Bottom of the lowest band, from local energies, in an orthorhombic lattice with space group Pcca

A particle in the infinite continuum has H = −∇² + V, where

V = 0.6 C₁ + 0.5 C₂ + 0.5 C₃
C₁ = cos y
C₂ = cos x sin y sin z
C₃ = sin 2x sin y cos z

The coordinates are the phases bᵢ·r of the cell's reciprocal basis, so ∇² = ∂x² + 1.5∂y² + 2∂z², with energies in units of ħ²b₁²/2m. Reciprocal vectors G = (h, j, l) have integer entries, and |G|² = h² + 1.5j² + 2l². Bound the least energy E₀, which is measured from V's mean.

Bounds are rounded outwards (lower ones down, upper ones up). Percentages come from the printed numbers.

Term by term V ≥ −(0.6×1 + 0.5×1 + 0.5×1) = −1.6, and subdividing the cell proves V ≥ v = −0.867. To improve on E₀ ≥ −0.867, write H = (∇ + ∇S)†·(∇ + ∇S) + ε, with S real and periodic. Here ε = V + ∇²S − |∇S|² is the local energy of exp(−S). The first term is nonnegative and annihilates exp(−S), so min ε ≤ E₀ ≤ max ε (Barta).

Build S from C₁, C₂ and C₃. Each symmetrized wave C below has −∇²C = tC, so its coefficient in ∇Cᵢ·∇Cⱼ is that in CᵢCⱼ times (tᵢ + tⱼ − t)/2.

wave | t | size at most
C₁ | 1.5 | 1
C₂ | 4.5 | 1
C₃ | 7.5 | 1
C₄ = cos 2x | 4 | 1
C₅ = cos 2y | 6 | 1
C₆ = cos 2z | 8 | 1
C₇ = cos x sin 2y sin z | 9 | 1
C₈ = sin x sin 2z | 9 | 1
C₉ = cos 2x cos 2y | 10 | 1
C₁₀ = sin 2x sin 2y cos z | 12 | 1
C₁₁ = cos 2x cos 2z | 12 | 1
C₁₂ = cos 2y cos 2z | 14 | 1
C₁₃ = sin x cos 2y sin 2z | 15 | 1
C₁₄ = cos 4x | 16 | 1
C₁₅ = sin 3x sin 2z | 17 | 1
C₁₆ = cos 2x cos 2y cos 2z | 18 | 1
C₁₇ = cos 4x cos 2y | 22 | 1
C₁₈ = sin 3x cos 2y sin 2z | 23 | 1
C₁₉ = cos 4x cos 2z | 24 | 1
C₂₀ = cos 4x cos 2y cos 2z | 30 | 1

C₁² = 1/2 + (1/2) C₅, so |∇C₁|² = 3/4 − (3/4) C₅
C₁C₂ = (1/2) C₇, so ∇C₁·∇C₂ = −(3/4) C₇
C₁C₃ = (1/2) C₁₀, so ∇C₁·∇C₃ = −(3/4) C₁₀
C₂² = 1/8 + (1/8) C₄ − (1/8) C₅ − (1/8) C₆ − (1/8) C₉ − (1/8) C₁₁ + (1/8) C₁₂ + (1/8) C₁₆, so |∇C₂|² = 9/16 + (5/16) C₄ − (3/16) C₅ − (1/16) C₆ + (1/16) C₉ + (3/16) C₁₁ − (5/16) C₁₂ − (9/16) C₁₆
C₂C₃ = (1/8) C₈ − (1/8) C₁₃ + (1/8) C₁₅ − (1/8) C₁₈, so ∇C₂·∇C₃ = (3/16) C₈ + (3/16) C₁₃ − (5/16) C₁₅ + (11/16) C₁₈
C₃² = 1/8 − (1/8) C₅ + (1/8) C₆ − (1/8) C₁₂ − (1/8) C₁₄ + (1/8) C₁₇ − (1/8) C₁₉ + (1/8) C₂₀, so |∇C₃|² = 15/16 − (9/16) C₅ + (7/16) C₆ − (1/16) C₁₂ + (1/16) C₁₄ − (7/16) C₁₇ + (9/16) C₁₉ − (15/16) C₂₀

For S = s₁C₁ + s₂C₂ + s₃C₃, ε has mean −0.75 s₁² − 0.5625 s₂² − 0.9375 s₃², and its terms include C₁ times 0.6 − 1.5 s₁, C₂ times 0.5 − 4.5 s₂ and C₃ times 0.5 − 7.5 s₃.

The coefficients 0.4, 1/9 and 1/15 would make ∇²S cancel V. Tuned for a term-by-term estimate, S = 0.4 C₁ + 0.11 C₂ + 0.067 C₃ gives
ε = −0.1310146875 + 0.005 C₂ − 0.0025 C₃ − 0.00378125 C₄ + 0.1247938125 C₅ − 0.0012076875 C₆ + 0.066 C₇ − 0.00276375 C₈ − 0.00075625 C₉ + 0.0402 C₁₀ − 0.00226875 C₁₁ + 0.0040618125 C₁₂ − 0.00276375 C₁₃ − 0.0002805625 C₁₄ + 0.00460625 C₁₅ + 0.00680625 C₁₆ + 0.0019639375 C₁₇ − 0.01013375 C₁₈ − 0.0025250625 C₁₉ + 0.0042084375 C₂₀.
The waves add up to at most 0.2867 in size, so E₀ ≥ −0.418.

Tuned for the true minimum, S = 0.29 C₁ + 0.1 C₂ + 0.063 C₃ gives
ε = −0.0724209375 + 0.165 C₁ + 0.05 C₂ + 0.0275 C₃ − 0.003125 C₄ + 0.0671825625 C₅ − 0.0011114375 C₆ + 0.0435 C₇ − 0.0023625 C₈ − 0.000625 C₉ + 0.027405 C₁₀ − 0.001875 C₁₁ + 0.0033730625 C₁₂ − 0.0023625 C₁₃ − 0.0002480625 C₁₄ + 0.0039375 C₁₅ + 0.005625 C₁₆ + 0.0017364375 C₁₇ − 0.0086625 C₁₈ − 0.0022325625 C₁₉ + 0.0037209375 C₂₀.
Subdivision proves −0.205 ≤ ε ≤ 0.18 everywhere.

Since min ε is concave in S, it can be maximized numerically, and then proved by subdivision. The listed waves join S in order of their terms' sizes in the last ε above. The shortfall is measured from the upper end of −0.12296 ≤ E₀ ≤ −0.12295, which Ritz's method and a Schur complement give in 481 fully symmetric functions (the ground state is positive, so it has that symmetry).

waves in S | rounded coefficients of C₁, C₂, C₃ | E₀ ≥ | relative shortfall | time
C₁, C₂ and C₃ | 0.29, 0.10, 0.063 | −0.2043 | 66% | 0.1 s
+ C₅, C₇ | 0.36, 0.10, 0.065 | −0.1578 | 28% | 0.4 s
+ C₁₀, C₁₆, C₁₈ | 0.36, 0.11, 0.066 | −0.1479 | 20% | 1.6 s
+ C₄, C₈, C₁₂, C₁₅, C₂₀ | 0.37, 0.11, 0.066 | −0.1413 | 15% | 2.2 s
+ C₆, C₉, C₁₁, C₁₃, C₁₄, C₁₇, C₁₉ | 0.37, 0.11, 0.066 | −0.1376 | 12% | 0.6 s
+ 20 more from the previous row's ε | 0.38, 0.11, 0.067 | −0.1240 | 0.85% | 1.4 s

Add one wave to C₁, C₂ and C₃ and optimize again, for six of the 17 others. C₅ with a rounded coefficient of 0.0096 gives E₀ ≥ −0.1725 (removing 39% of the shortfall) and C₁₆ with 0.00048 gives −0.1991 (6.4%). C₇, C₁₀, C₁₅ and C₁₈ each remove little or nothing.

Second-order perturbation theory gives −0.6²×(1/2)/1.5 − 0.5²×(1/8)/4.5 − 0.5²×(1/8)/7.5 ≈ −0.1311, which is provably too low, by about 6.6% of |E₀|.